Power iteration with two-sided bounds for atoms coupled to cavities on two triangles that share a side

The bonds ⟨ij⟩ are 1–2, 1–3, 2–3, 2–4, 3–4. N bosonic excitations hop by −Σ t(bᵢ†bⱼ + bⱼ†bᵢ). On sites 1 and 4 a two-level atom holds at most one, at energy δ, and elsewhere a cavity holds any number, at energy 0. Enclose the lowest eigenvalue E₀ for
  (a) N = 4; t = 1; δ = −8
  (b) N = 4; t = 1; δ = 4
  (c) N = 4; t = 2 on 2–3 and 1 elsewhere; δ = −2

Bounds are rounded outwards (lower ones down, upper ones up). Percentages come from the rounded numbers as printed.

(a) Use the symmetric wavefunction ψ of the N positions, labelled by the sites' occupations. A hop from a site with n bosons then carries a factor n. No off-diagonal element is positive, so by Perron–Frobenius some ground state is nonnegative and has every symmetry. Up to the site permutations (1 4) and (2 3), the amplitudes (with their weights) are ψ₁ on 1300 (16), ψ₂ on 1210 (48), ψ₃ on 1201 (24), ψ₄ on 1111 (24), ψ₅ on 0400 (2), ψ₆ on 0310 (8), ψ₇ on 0220 (6). The weight w counts the configurations that share an amplitude, times N!/Π nᵢ!. H is symmetric for the squared norm Σ wψ², and ⟨H⟩ = Σ wψ(Hψ)/Σ wψ². On the amplitudes, H acts as
  (Hψ)₁ = −8ψ₁ − 3ψ₂ − 3ψ₃ − ψ₅ − ψ₆
  (Hψ)₂ = −ψ₁ − 10ψ₂ − ψ₃ − 2ψ₄ − ψ₆ − ψ₇
  (Hψ)₃ = −2ψ₁ − 2ψ₂ − 16ψ₃ − 2ψ₄
  (Hψ)₄ = −4ψ₂ − 2ψ₃ − 16ψ₄
  (Hψ)₅ = −8ψ₁ − 4ψ₆
  (Hψ)₆ = −2ψ₁ − 6ψ₂ − ψ₅ − 3ψ₇
  (Hψ)₇ = −8ψ₂ − 4ψ₆

For any positive ψ, E₀ lies between the least and the greatest ratio Hψ/ψ (Collatz–Wielandt), taken entry by entry. A well-chosen constant minus H amplifies the ground state. Apply −7 − H repeatedly, removing common factors. Each row gives valid bounds, rounded outwards, with the first entry that sets each, and the best are kept:
ψ | Hψ | least ratio | greatest ratio
(1, 1, 1, 1, 1, 1, 1) | (−16, −16, −22, −22, −12, −12, −12) | −22.0000 (ψ₃) | −12.0000 (ψ₅)
(9, 9, 15, 15, 5, 5, 5) | (−154, −154, −306, −306, −92, −92, −92) | −20.4000 (ψ₃) | −17.1111 (ψ₁)
(91, 91, 201, 201, 57, 57, 57) | (−1718, −1718, −3982, −3982, −956, −956, −956) | −19.8110 (ψ₃) | −16.7719 (ψ₅)
The last ψ has ⟨H⟩ = −49295840/2521216 ≤ −19.5524.

Hence −19.8110 ≤ E₀ ≤ −19.5524, a gap of 7.3% of the trial energy's depth below the best unsymmetrized configuration (at −16). Numerically (uncertified) E₀ ≈ −19.5872, so the lower bound has 87% of the slack.

(b) Now
  (Hψ)₁ = 4ψ₁ − 3ψ₂ − 3ψ₃ − ψ₅ − ψ₆
  (Hψ)₂ = −ψ₁ + 2ψ₂ − ψ₃ − 2ψ₄ − ψ₆ − ψ₇
  (Hψ)₃ = −2ψ₁ − 2ψ₂ + 8ψ₃ − 2ψ₄
  (Hψ)₄ = −4ψ₂ − 2ψ₃ + 8ψ₄
  (Hψ)₅ = −8ψ₁ − 4ψ₆
  (Hψ)₆ = −2ψ₁ − 6ψ₂ − ψ₅ − 3ψ₇
  (Hψ)₇ = −8ψ₂ − 4ψ₆

Apply 5 − H repeatedly:
ψ | Hψ | least ratio | greatest ratio
(1, 1, 1, 1, 1, 1, 1) | (−4, −4, 2, 2, −12, −12, −12) | −12.0000 (ψ₅) | 2.0000 (ψ₃)
(9, 9, 3, 3, 17, 17, 17) | (−34, −34, −18, −18, −140, −140, −140) | −8.2353 (ψ₅) | −3.7777 (ψ₁)
(79, 79, 33, 33, 225, 225, 225) | (−470, −470, −118, −118, −1532, −1532, −1532) | −6.8089 (ψ₅) | −3.5757 (ψ₃)
The last ψ has ⟨H⟩ = −8078432/1261696 ≤ −6.4028.

Hence −6.8089 ≤ E₀ ≤ −6.4028, a gap of 6.3% of the trial energy's depth below the best unsymmetrized configuration (at 0). Numerically E₀ ≈ −6.4619, so the lower bound has 85% of the slack.

(c) Now
  (Hψ)₁ = −2ψ₁ − 6ψ₂ − 3ψ₃ − ψ₅ − ψ₆
  (Hψ)₂ = −2ψ₁ − 6ψ₂ − ψ₃ − 2ψ₄ − ψ₆ − ψ₇
  (Hψ)₃ = −2ψ₁ − 2ψ₂ − 4ψ₃ − 4ψ₄
  (Hψ)₄ = −4ψ₂ − 4ψ₃ − 4ψ₄
  (Hψ)₅ = −8ψ₁ − 8ψ₆
  (Hψ)₆ = −2ψ₁ − 6ψ₂ − 2ψ₅ − 6ψ₇
  (Hψ)₇ = −8ψ₂ − 8ψ₆

Apply −6 − H repeatedly:
ψ | Hψ | least ratio | greatest ratio
(1, 1, 1, 1, 1, 1, 1) | (−13, −13, −12, −12, −16, −16, −16) | −16.0000 (ψ₅) | −12.0000 (ψ₃)
(7, 7, 6, 6, 10, 10, 10) | (−94, −94, −76, −76, −136, −136, −136) | −13.6000 (ψ₅) | −12.6666 (ψ₃)
(13, 13, 10, 10, 19, 19, 19) | (−172, −172, −132, −132, −256, −256, −256) | −13.4737 (ψ₅) | −13.2000 (ψ₃)
(47, 47, 36, 36, 71, 71, 71) | (−626, −626, −476, −476, −944, −944, −944) | −13.3192 (ψ₁) | −13.2222 (ψ₃)
(172, 172, 130, 130, 259, 259, 259) | (−2284, −2284, −1728, −1728, −3448, −3448, −3448) | −13.3128 (ψ₅) | −13.2790 (ψ₁)
The last ψ has ⟨H⟩ = −50213504/3777872 ≤ −13.2914.

Hence −13.3128 ≤ E₀ ≤ −13.2914, a gap of 0.23% of the trial energy's depth below the best unsymmetrized configuration (at −4). Numerically E₀ ≈ −13.2915, so the lower bound has over 99% of the slack.